Bosons with frustrated hopping on the triangular lattice at fixed chemical potential: moment bootstrap

Each site of the infinite triangular lattice holds any number of bosons, n = b†b. A site has 6 neighbours.
H = Σ_⟨ij⟩ (b_i†b_j + h.c.) + 8 Σ n_i(n_i − 1) − 6 Σ n_i.
Bound e, the lowest energy per site over all particle numbers.

Bounds and proved ranges are rounded outwards (lower ends down, upper ends up). Gaps come from the rounded bounds.

For a first lower bound, dropping (b_i + b_j)†(b_i + b_j) ≥ 0 from every bond leaves 8n(n − 1) − 12n on each site. For n = 0, 1, 2, … this convex function starts 0, −12, −8, 12, so e ≥ −12.

Trial states give the upper bounds −6.019 from a mean-field product with ⟨n⟩ = 0.99 and |⟨b⟩| = 0.37; −6.205 from a product of clusters of 3 sites.

The bootstrap works with the moments of a large periodic lattice's ground state, which stays a ground state when averaged over the space group, complex conjugation and the global phase. Let 1 be a neighbour of site 0, and average over the choices. Then
e = −6⟨n⟩ + 8⟨b†²b²⟩ + 6⟨b₀†b₁⟩.
Minimizing this under constraints that the ground state obeys gives a lower bound. For any operators O, the matrix ⟨O†O′⟩ is positive (positivity), and ⟨[H, O]⟩ = 0 (stationarity). As no O can lower the energy, the matrix G(O, O′) = ½⟨O†[H, O′] + O′†[H, O]⟩ is positive too (stability). For example,
G(b, b) = 6⟨n⟩ − 16⟨b†²b²⟩ − 6⟨b₀†b₁⟩
G(b†, b†) = −6 + 26⟨n⟩ + 16⟨b†²b²⟩ + 6⟨b₀†b₁⟩
G(n, n) = −6⟨b₀†b₁⟩
G(b², b²) = −4⟨b†²b²⟩ − 32⟨b†³b³⟩ − 12⟨b₀†²b₀b₁⟩
G(b†b², b†b²) = −10⟨b†²b²⟩ − 42⟨b†³b³⟩ − 16⟨b†⁴b⁴⟩ − 12⟨b₀†²b₀b₁⟩ − 6⟨b₀†³b₀²b₁⟩
G(b†², b†²) = 8 + 208⟨n⟩ + 196⟨b†²b²⟩ + 32⟨b†³b³⟩ + 24⟨b₀†b₁⟩ + 12⟨b₀†²b₀b₁⟩
G(b, b†b²) = −10⟨b†²b²⟩ − 16⟨b†³b³⟩ − 6⟨b₀†²b₀b₁⟩

The first rung is positivity for the operators 1, b₀², b₀³, and b, b† and n on site 0 and its 6 neighbours. Later rungs add stationarity and stability, which grow with the moments in use, and these groups of operators with their adjoints (not counting any that the first rung has):
hops (12 operators): b_i†b_j, n_j on bonds at site 0
far (24 operators): b within two steps
cubics (62 operators): b_i, n_i b_i, n_i b_j, b_i†b_j² on the hops' bonds
pairs (25 operators): b_i², b_i b_j there
quartics (37 operators): b_i†²b_i², b_i†²b_i b_j, n_i n_j there
integers: ⟨O†(n₀ − m)(n₀ − m − 1)O′⟩ is positive, for m = 0…3 and O of degree 2 or less
Each dual certificate is checked in interval arithmetic. Its residual is controlled by a priori bounds ⟨b†ᵏbᵏ⟩ ≤ 1.8, 1.4, 0.76, 0.60, … for k = 1, 2, …, which follow from G(bᵏ, bᵏ) ≥ 0.

Each row keeps the earlier constraints. Where there was a choice, the first column shows the gap that each candidate would leave, and the best was taken. Gaps to −6.205 are relative to the size of the best trial state's hopping energy, which is 0.370.
gap if added | added | moments | largest matrix | e ≥ | gap | seconds (other candidates excluded)
– | first rung | 9 | 8 | −9.032 | 764% | 0.03
– | stationarity and stability | 14 | 8 | −9.032 | 764% | 0.03
hops 313%, far 764%, cubics 294%, pairs 764%, quartics 749%, integers 755% | cubics | 65 | 38 | −7.294 | 294% | 0.1
hops 208%, far 270%, pairs 287%, quartics 218%, integers 194% | integers | 98 | 38 | −6.923 | 194% | 0.2
hops 181%, far 161%, pairs 194%, quartics 192% | far | 131 | 50 | −6.800 | 161% | 0.4
hops 154%, pairs 153%, quartics 156% | pairs | 161 | 50 | −6.770 | 153% | 1
hops 153%*, quartics 146% | quartics | 192 | 50 | −6.744 | 146% | 0.6
– | hops | 527 | 57 | −6.697 | 133% | 4
The last rung has 51 stationarity equations. Its gap is 288% without stability, 183% without cubics, 165% without far, 153%* without quartics, 146% without hops, 136% without integers, 134% without stationarity and still 133% without pairs. An asterisk means that the solver stalled short of the optimum, and the entry is the best that was certified with those constraints or some of them.

Some optimal moments of the first and last rungs follow. They are uncertified, and quantities at an optimum use their unrounded values. Extremizing a moment on the last rung, with the energy held below the best trial state's, proves a range for it. A dash marks a first-rung moment that isn't in e.
moment | first rung | last rung | proved range
⟨n⟩ | 1.06 | 1.00 | 0.88 to 1.06
⟨b†²b²⟩ | 0.07 | 0.09 | 0.02 to 0.17
⟨b₀†b₁⟩ | −0.53 | −0.23 | −0.27 to −0.10
⟨n₀n₁⟩ | – | 0.98 | 0.73 to 1.10
⟨b†³b³⟩ | – | 0.0024 | −0.0001 to 0.0094
At the last optimum, G(b, b†b²)² ≤ G(b, b) G(b†b², b†b²) reads 0.180² ≤ 6.01 × 0.513. The bounds leave open whether the density is exactly 1. In all, −6.697 ≤ e ≤ −6.205. Fitted to the last rung's moments, the operator A ≈ b₀ + 4.26n₀b₀ + 0.81 Σ_j b_j − 0.2n₀ Σ_j b_j + 0.48 Σ_j n_j b_j has ⟨A†A⟩ = 0.026 before rounding, against 1.0 for its first term alone, so its square is a nearly tight constraint.

With stationarity, stability, cubics, integers and far added, at other chemical potentials:
coefficient of Σ n | e ≥ | trial state's e | ⟨n⟩
−2 | −2.84 | −2.37 | 0.60 to 1.04
−10 | −10.96 | −10.26 | 0.94 to 1.40
−14 | −16.39 | −15.20 | 1.10 to 1.81